Bazley's projection for a perturbed oscillator on the line

(a) A particle on the line has H = −d²/dx² + V with V = V₀ + P, V₀ = x²/4 and P = 6/(x² + 1)² (ħ²/2m = 1). E₀ is its lowest energy. Bound E₀ from below using only matrix elements of 1/P.
(b) As in (a), with P = 6/(x² + 4)².

Bounds are rounded outwards (lower ones down, upper ones up). Gaps and percentages come from the rounded numbers as printed.

(a) The ground state has no node, so work among even states. By symmetry all formulas are written for x > 0.

With V₀ alone the levels are eₙ = (1/2)(4n + 1), so E₀ ≥ 1/2. As P > 0, Cauchy–Schwarz gives P ≥ Σ|φᵢ⟩(M⁻¹)ᵢⱼ⟨φⱼ| over the first few eigenfunctions, with Mᵢⱼ = (φᵢ, φⱼ/P). This leaves all other levels unmoved. Here 1/P = x⁴/6 + x²/3 + 1/6. In units of ‖φ₀‖², integrals are averages over e^(−x²/2), with ⟨xⁿ⁺²⟩/⟨xⁿ⟩ = n + 1.

Start with φ₀ = e^(−x²/4):
  M₀₀ = ⟨1/6 + x²/3 + x⁴/6⟩ = 1/6 + 1/3 + 1/2 = 1
The lowest level moves to 1/2 + 1 = 3/2, which is under e₁ = 5/2 and so bounds E₀.

Add φ₁ = (1 − x²)e^(−x²/4), of energy 5/2 and squared norm 2:
  M₀₁ = ⟨1/6 + x²/6 − x⁴/6 − x⁶/6⟩ = 1/6 + 1/6 − 1/2 − 5/2 = −8/3
  M₁₁ = ⟨1/6 − x⁴/3 + x⁸/6⟩ = 1/6 − 1 + 35/2 = 50/3
On this span the operator is diag(e) + M⁻¹diag(‖φ‖²) = [[193/86, 24/43], [12/43, 233/86]]. Its characteristic equation 172E² − 852E + 1019 = 0 has no root below 2.018, which is under e₂ = 9/2 and so bounds E₀.

Add φ₂ = (1 − 2x² + x⁴/3)e^(−x²/4), of energy 9/2 and squared norm 8/3:
  M₀₂ = ⟨1/6 − 4x⁴/9 − 2x⁶/9 + x⁸/18⟩ = 1/6 − 4/3 − 10/3 + 35/6 = 4/3
  M₁₂ = ⟨1/6 − x²/6 − 4x⁴/9 + 2x⁶/9 + 5x⁸/18 − x¹⁰/18⟩ = 1/6 − 1/6 − 4/3 + 10/3 + 175/6 − 105/2 = −64/3
  M₂₂ = ⟨1/6 − x²/3 − 7x⁴/18 + 2x⁶/3 + 19x⁸/54 − 5x¹⁰/27 + x¹²/54⟩ = 1/6 − 1/3 − 7/6 + 10 + 665/18 − 175 + 385/2 = 568/9
On this span the operator is diag(e) + M⁻¹diag(‖φ‖²) = [[7409/2734, 1416/1367, 468/1367], [708/1367, 8077/2734, 240/1367], [351/2734, 180/1367, 12561/2734]]. Its characteristic equation 10936E³ − 112188E² + 365546E − 373701 = 0 has no root below 2.087, which is under e₃ = 13/2 and so bounds E₀.

Upper bound. Take ψ = (1 + 4x²/3 + x⁴/3)φ with φ = e^(−x²/3), where the prefactor cancels the denominator of P. Averaging over the normalized φ², ⟨xⁿ⁺²⟩/⟨xⁿ⟩ = 3(n + 1)/4, so ⟨x²⟩ = 3/4, ⟨x⁴⟩ = 27/16, ⟨x⁶⟩ = 405/64, ⟨x⁸⟩ = 8505/256 and ⟨x¹⁰⟩ = 229635/1024. Then
  norm = ⟨x⁸/9 + 8x⁶/9 + 22x⁴/9 + 8x²/3 + 1⟩ = 945/256 + 45/8 + 33/8 + 2 + 1 = 4209/256
  kinetic = ⟨4x¹⁰/81 − 16x⁸/81 − 56x⁶/81 + 16x⁴/9 + 4x²⟩ = 2835/256 − 105/16 − 35/8 + 3 + 3 = 1571/256
  potential = ⟨x¹⁰/36 + 2x⁸/9 + 11x⁶/18 + 4x⁴/3 + 17x²/4 + 6⟩ = 25515/4096 + 945/128 + 495/128 + 9/4 + 51/16 + 6 = 118443/4096
and E₀ ≤ (1571/256 + 118443/4096)/(4209/256) < 2.133.

So 2.087 ≤ E₀ ≤ 2.133, a gap of 2.9% of the shift that P causes (1.60). Numerically (uncertified) E₀ ≈ 2.0997. On the same scale the lower bounds 0.500, 1.500, 2.018 and 2.087 miss it by 100%, 37%, 5.1% and 0.79%, and the upper by 2.1%.

(b) With V₀ alone the levels are eₙ = (1/2)(4n + 1), so E₀ ≥ 1/2. Here 1/P = x⁴/6 + 4x²/3 + 8/3.

Start with φ₀ = e^(−x²/4):
  M₀₀ = ⟨8/3 + 4x²/3 + x⁴/6⟩ = 8/3 + 4/3 + 1/2 = 9/2
The lowest level moves to 1/2 + 2/9 = 13/18, which is under e₁ = 5/2 and so bounds E₀.

Add φ₁ = (1 − x²)e^(−x²/4), of energy 5/2 and squared norm 2:
  M₀₁ = ⟨8/3 − 4x²/3 − 7x⁴/6 − x⁶/6⟩ = 8/3 − 4/3 − 7/2 − 5/2 = −14/3
  M₁₁ = ⟨8/3 − 4x² + x⁴/6 + x⁶ + x⁸/6⟩ = 8/3 − 4 + 1/2 + 15 + 35/2 = 95/3
On this span the operator is diag(e) + M⁻¹diag(‖φ‖²) = [[3313/4346, 168/2173], [84/2173, 11189/4346]]. Its characteristic equation 8692E² − 29004E + 17033 = 0 has no root below 0.76, which is under e₂ = 9/2 and so bounds E₀.

Upper bound. Take ψ = (4 + x²)φ with φ = e^(−3x²/8), where the prefactor cancels the denominator of P. Averaging over the normalized φ², ⟨xⁿ⁺²⟩/⟨xⁿ⟩ = 2(n + 1)/3, so ⟨x²⟩ = 2/3, ⟨x⁴⟩ = 4/3 and ⟨x⁶⟩ = 40/9. Then
  norm = ⟨x⁴ + 8x² + 16⟩ = 4/3 + 16/3 + 16 = 68/3
  kinetic = ⟨9x⁶/16 + 3x⁴/2 + x²⟩ = 5/2 + 2 + 2/3 = 31/6
  potential = ⟨x⁶/4 + 2x⁴ + 4x² + 6⟩ = 10/9 + 8/3 + 8/3 + 6 = 112/9
and E₀ ≤ (31/6 + 112/9)/(68/3) = 317/408 < 0.7770.

So 0.7600 ≤ E₀ ≤ 0.7770, a gap of 6.3% of the shift that P causes (0.272). Numerically (uncertified) E₀ ≈ 0.77205. On the same scale the lower bounds 0.5000, 0.7222 and 0.7600 miss it by 100%, 18% and 4.4%, and the upper by 1.8%.